The order of the low levels of BLiH⁷⁺ (line, R = 1.5 bohr)

Two electrons move in the continuum around fixed nuclei: Li, B and H lie on a line in that order, with spacing R, where R = 1.5. In atomic units Ĥ = h₁ + h₂ + 1/r₁₂, with h = −∇²/2 − 3/r_Li − 5/r_B − 1/r_H. Energies omit the nuclear repulsion, 5/1.5 + 15/1.5 + 3/3 ≈ 14.333. The point group is C∞v, of whose rotations about the z axis only multiples of 45° are used to sort the states. Levels are numbered 1¹Σ⁺, 2¹Σ⁺, … in each sector. How much of their order can be proved?

Bounds are rounded outwards (lower ones down, upper ones up). Gaps come from the printed numbers.

The states of h below −1.85 are counted by the eigenvalues above 1 of its Birman–Schwinger kernel. Expanding that in 1950 Sturmians, with a bound on the rest, shows that eigenvalue number 32 is at most 0.98, so there are only 31: 11×σ + 6×π + 3×δ + φ. Gaussian orbitals |i⟩ approximate those, and 4×σ + 2×π more allow for correlation. Bounds on their residuals prove h ≥ Σ eᵢ|i⟩⟨i| − 1.85(1 − P), where P projects on all 39. These are the main ones used below, with their radius about the centre of charge, their mean inverse distance from each kind of centre (which shows where they sit) and their e:

orbital | √⟨r²⟩ | ⟨1/r_Li⟩ | ⟨1/r_B⟩ | ⟨1/r_H⟩ | e
1σ | 0.476 | 0.67 | 5.00 | 0.66 | −15.184
2σ | 1.18 | 2.86 | 0.78 | 0.35 | −8.316
3σ | 1.16 | 0.94 | 1.28 | 0.84 | −5.619
1π | 1.04 | 0.68 | 1.30 | 0.57 | −5.608
4σ | 1.3 | 0.83 | 1.34 | 0.69 | −5.393
2π | 1.6 | 0.90 | 0.75 | 0.45 | −3.982
5σ | 1.9 | 0.70 | 0.67 | 0.76 | −3.768

Without repulsion a configuration has its bare energy, the sum of its e. A state with an electron outside P is only known to lie above −15.184 − 1.85 = −17.034, a ceiling on every bound from these orbitals. Bazley's projection restores part of the repulsion: by Cauchy–Schwarz, 1/r₁₂ is at least the operator that is (Q r₁₂ Q)⁻¹ on a set Q of configurations and 0 elsewhere, so that replacement lowers every level. Here Q holds all 1521 products, and the true Ĥ in the same space gives upper bounds (43 s). Each gap is relative to the level's distance below the one-electron ion at −15.170.

level | leading configuration (uncertified) | its bare energy | lower | upper | gap
1¹Σ⁺ | (1σ)² 98% | −15.184 − 15.184 = −30.368 | −27.687 | −27.360 | 2.7%
1³Σ⁺ | 1σ 2σ over 99% | −15.184 − 8.316 = −23.500 | −22.771 | −22.741 | 0.40%
2¹Σ⁺ | 1σ 2σ 99% | −15.184 − 8.316 = −23.500 | −22.751 | −22.715 | 0.48%
2³Σ⁺ | 1σ 3σ 92% | −15.184 − 5.619 = −20.803 | −19.738 | −19.694 | 0.97%
1³Π | 1σ 1π 97% | −15.184 − 5.608 = −20.792 | −19.717 | −19.676 | 0.91%
3¹Σ⁺ | 1σ 3σ 90% | −15.184 − 5.619 = −20.803 | −19.647 | −19.568 | 1.8%
3³Σ⁺ | 1σ 4σ 93% | −15.184 − 5.393 = −20.577 | −19.641 | −19.600 | 0.93%
1¹Π | 1σ 1π 94% | −15.184 − 5.608 = −20.792 | −19.634 | −19.561 | 1.7%
4¹Σ⁺ | 1σ 4σ 90% | −15.184 − 5.393 = −20.577 | −19.493 | −19.379 | 2.7%
2³Π | 1σ 2π 96% | −15.184 − 3.982 = −19.166 | −18.474 | −18.434 | 1.2%
2¹Π | 1σ 2π 94% | −15.184 − 3.982 = −19.166 | −18.454 | −18.401 | 1.6%
4³Σ⁺ | 1σ 5σ 91% | −15.184 − 3.768 = −18.952 | −18.361 | −18.332 | 0.92%
5¹Σ⁺ | 1σ 5σ 89% | −15.184 − 3.768 = −18.952 | −18.351 | −18.317 | 1.1%

The same calculation puts every other level at −17.905 or above, so exactly 5·1 + 2·2 + 4·3 + 2·6 = 33 states lie lower, counting each level's spin and spatial degeneracy. The proved order is 1¹Σ⁺ < {1³Σ⁺, 2¹Σ⁺} < {2³Σ⁺, 1³Π} < {3¹Σ⁺, 3³Σ⁺, 1¹Π} < 4¹Σ⁺ < {2³Π, 2¹Π} < {4³Σ⁺, 5¹Σ⁺}, with overlapping enclosures in braces.

Separate Temple–Lehmann bounds with correlated Gaussians narrow 1¹Σ⁺ to [−27.376523, −27.3764739], 1³Σ⁺ to [−22.7422100, −22.7421543], 2¹Σ⁺ to [−22.71643, −22.71621] and 1³Π to [−19.680978, −19.680084]. That sharpens the order to 1¹Σ⁺ < 1³Σ⁺ < 2¹Σ⁺ < 2³Σ⁺ < 1³Π < {3¹Σ⁺, 3³Σ⁺, 1¹Π} < 4¹Σ⁺ < {2³Π, 2¹Π} < {4³Σ⁺, 5¹Σ⁺}.

Where one configuration makes up at least half of both a triplet and a singlet of the same symmetry, the best of these enclosures test Hund's rule. The means are those of the pure configuration in each spin:

configuration | levels | ⟨r₁₂⟩ | ⟨1/r₁₂⟩ | singlet − triplet | lower level
1σ 2σ | 1³Σ⁺, 2¹Σ⁺ | 1.47, 1.46 | 0.747, 0.781 | [0.0257243, 0.0260000] | triplet
1σ 3σ | 2³Σ⁺, 3¹Σ⁺ | 1.08, 1.03 | 1.14, 1.33 | [0.047, 0.170] | triplet
1σ 1π | 1³Π, 1¹Π | 1.03, 0.976 | 1.17, 1.35 | [0.046084, 0.119978] | triplet
1σ 4σ | 3³Σ⁺, 4¹Σ⁺ | 1.20, 1.18 | 0.984, 1.24 | [0.107, 0.262] | triplet
1σ 2π | 2³Π, 2¹Π | 1.63, 1.62 | 0.728, 0.760 | [−0.020, 0.073] | undecided
1σ 5σ | 4³Σ⁺, 5¹Σ⁺ | 1.84, 1.84 | 0.651, 0.673 | [−0.019, 0.044] | undecided